Is Seidl's plan optimal for four electrons with a softened Coulomb repulsion?

On a continuous line, the unit cells from x = 0 to 10 have constant densities ρ = A 0.95, B 0.85, C 0.65, D 0.45, E 0.35, F 0.25, G 0.2, H 0.15, J 0.1, K 0.05. Pairs at distance d repel with w = 1/√(d² + 4). V is the least mean repulsion of any plan, a joint distribution of the 4 positions with density ρ.

Bounds on V are rounded outwards (lower ones down, upper ones up), and percentages come from the printed numbers. Numbers after “at least” are rounded down, and those after “within” up, as is the constant κ.

With ∫xρ = 11.65 and ∫x²ρ ≈ 55.333, the mean d² of a pair is at most (2/3)(55.333 − 135.723/4) ≈ 14.27, which would need a fixed centre of mass. As w is falling and convex in d², V ≥ 1.403.

The running totals of ρ are 0.95, 1.8, 2.45, 2.9, 3.25, 3.5, 3.7, 3.85, 3.95, 4. Seidl's plan puts particles where they reach t, t + 1, t + 2 and t + 3, for t uniform in (0, 1), moving linearly through
t | positions | repulsion, at the unrounded positions
0 | 0, 1.06, 2.31, 4.29 | 2.024
0.25 | 0.26, 1.35, 2.69, 5 | 1.935
0.45 | 0.47, 1.59, 3, 5.8 | 1.836
0.5 | 0.53, 1.65, 3.11, 6 | 1.811
0.7 | 0.74, 1.88, 3.56, 7 | 1.692
0.8 | 0.84, 2, 3.78, 7.67 | 1.624
0.85 | 0.89, 2.08, 3.89, 8 | 1.593
0.9 | 0.95, 2.15, 4, 8.5 | 1.551
0.95 | 1, 2.23, 4.14, 9 | 1.509
1 | 1.06, 2.31, 4.29, 10 | 1.443
Integrating over t gives V ≤ 1.787501. The plan would be optimal if w were convex in d, but w is concave below d ≈ 1.41. The tangent at d = 2.55 stays under w down to 0, and using it on that stretch makes w convex and gives V ≥ 1.754091. The two differ because neighbours come within 1.06.

A plan on cell centres becomes a continuous one, with the same distances, when all particles slide together across their cells. This one gives V ≤ 1.808:
probability | cells | d | repulsion, rounded
0.25 | ABCE | 1, 2, 4, 1, 3, 2 | 0.447 + 0.354 + 0.224 + 0.447 + 0.277 + 0.354 = 2.103
0.05 | ABCF | 1, 2, 5, 1, 4, 3 | 0.447 + 0.354 + 0.186 + 0.447 + 0.224 + 0.277 = 1.935
0.05 | ABDF | 1, 3, 5, 2, 4, 2 | 0.447 + 0.277 + 0.186 + 0.354 + 0.224 + 0.354 = 1.842
0.2 | ABDG | 1, 3, 6, 2, 5, 3 | 0.447 + 0.277 + 0.158 + 0.354 + 0.186 + 0.277 = 1.699
0.15 | ABDH | 1, 3, 7, 2, 6, 4 | 0.447 + 0.277 + 0.137 + 0.354 + 0.158 + 0.224 = 1.597
0.05 | ABDJ | 1, 3, 8, 2, 7, 5 | 0.447 + 0.277 + 0.121 + 0.354 + 0.137 + 0.186 = 1.522
0.15 | ACCF | 2, 2, 5, 0, 3, 3 | 0.354 + 0.354 + 0.186 + 0.500 + 0.277 + 0.277 = 1.948
0.05 | ACEK | 2, 4, 9, 2, 7, 5 | 0.354 + 0.224 + 0.108 + 0.354 + 0.137 + 0.186 = 1.363
0.05 | BBEJ | 0, 3, 7, 3, 7, 4 | 0.500 + 0.277 + 0.137 + 0.277 + 0.137 + 0.224 = 1.552

For a lower bound, take any plan and round each coordinate up or down at random, independently and without bias, to a mesh of spacing h. That adds a variance of h²/6 on average, so if w″ ≤ κ the repulsion rises by at most κh²/6 for each pair, or κh² in all. Here w″ peaks at d² = 6, and κ = 0.0253 suffices. Whatever the plan, each cell's weight goes equally to its ends, giving node occupations m. So for any potential u on the nodes, the rounded plan costs at least the mesh bound, Σmu + min(repulsion − Σu), minimized over all their configurations. For h = 1, with an optimal u rounded:
x = 0, 1, 2, 3, 4, 5, 6, 7, 8, 9, 10: m = 0.475, 0.9, 0.75, 0.55, 0.4, 0.3, 0.225, 0.175, 0.125, 0.075, 0.025; u = 0.619, 0.788, 0.839, 0.781, 0.686, 0.498, 0.346, 0.233, 0.131, 0.056, 0
Rounded down, Σmu is 2.6250 and the minimum is −0.8479, with particles at 0, 2, 3 and 6.

Finer meshes, with upper bounds from sliding plans across cells of side h (the best of which stands for V in gap/V), give
h | nodes | mesh bound | κh², rounded up | V ≥ | V ≤ | gap/V | time
1 | 11 | 1.777 | 0.026 | 1.751 | 1.808 | 3.2% | 0.02 s
1/2 | 21 | 1.7830 | 0.0064 | 1.7766 | 1.7916 | 0.84% | 0.03 s
1/4 | 41 | 1.7855 | 0.0016 | 1.7839 | 1.7875 | 0.20% | 0.1 s
1/8 | 81 | 1.78591 | 0.00040 | 1.78551 | 1.78644 | 0.052% | 1 s
1/16 | 161 | 1.786045 | 0.000099 | 1.785946 | 1.786192 | 0.014% | 21 s

In the finest mesh plan, particles can coincide, and the centre of mass has variance 0.39, against 0.45 in Seidl's. A particle's mean distance to its nearest neighbour, by its cell, is (uncertified)
cell | A | B | C | D | E | F | G | H | J | K
Seidl's plan | 1.12 | 1.12 | 1.29 | 1.64 | 2.08 | 2.61 | 3.17 | 3.78 | 4.49 | 5.29
mesh plan | 1.18 | 0.97 | 1.07 | 1.83 | 2.04 | 2.69 | 3.17 | 3.78 | 4.49 | 5.29

The best of these bounds are 1.785946 ≤ V ≤ 1.786192, so Seidl's plan is too high by at least 0.073%. Changing the range in w = 1/√(d² + s), and taking the better of the mesh h = 1/8 and the bounds from Seidl's plan:
s | V ≥ | V ≤ | Seidl's plan | which is
0.25 | 2.5628 | 2.5629 | 2.5629 | optimal, as the tangent at d = 0.64 leaves w unchanged at all its distances
1 | 2.2910 | 2.2936 | 2.2936 | within 0.12%, but not proved optimal
9 | 1.4310 | 1.4315 | 1.4352 | too high by at least 0.25%
36 | 0.87415 | 0.87425 | 0.87814 | too high by at least 0.44%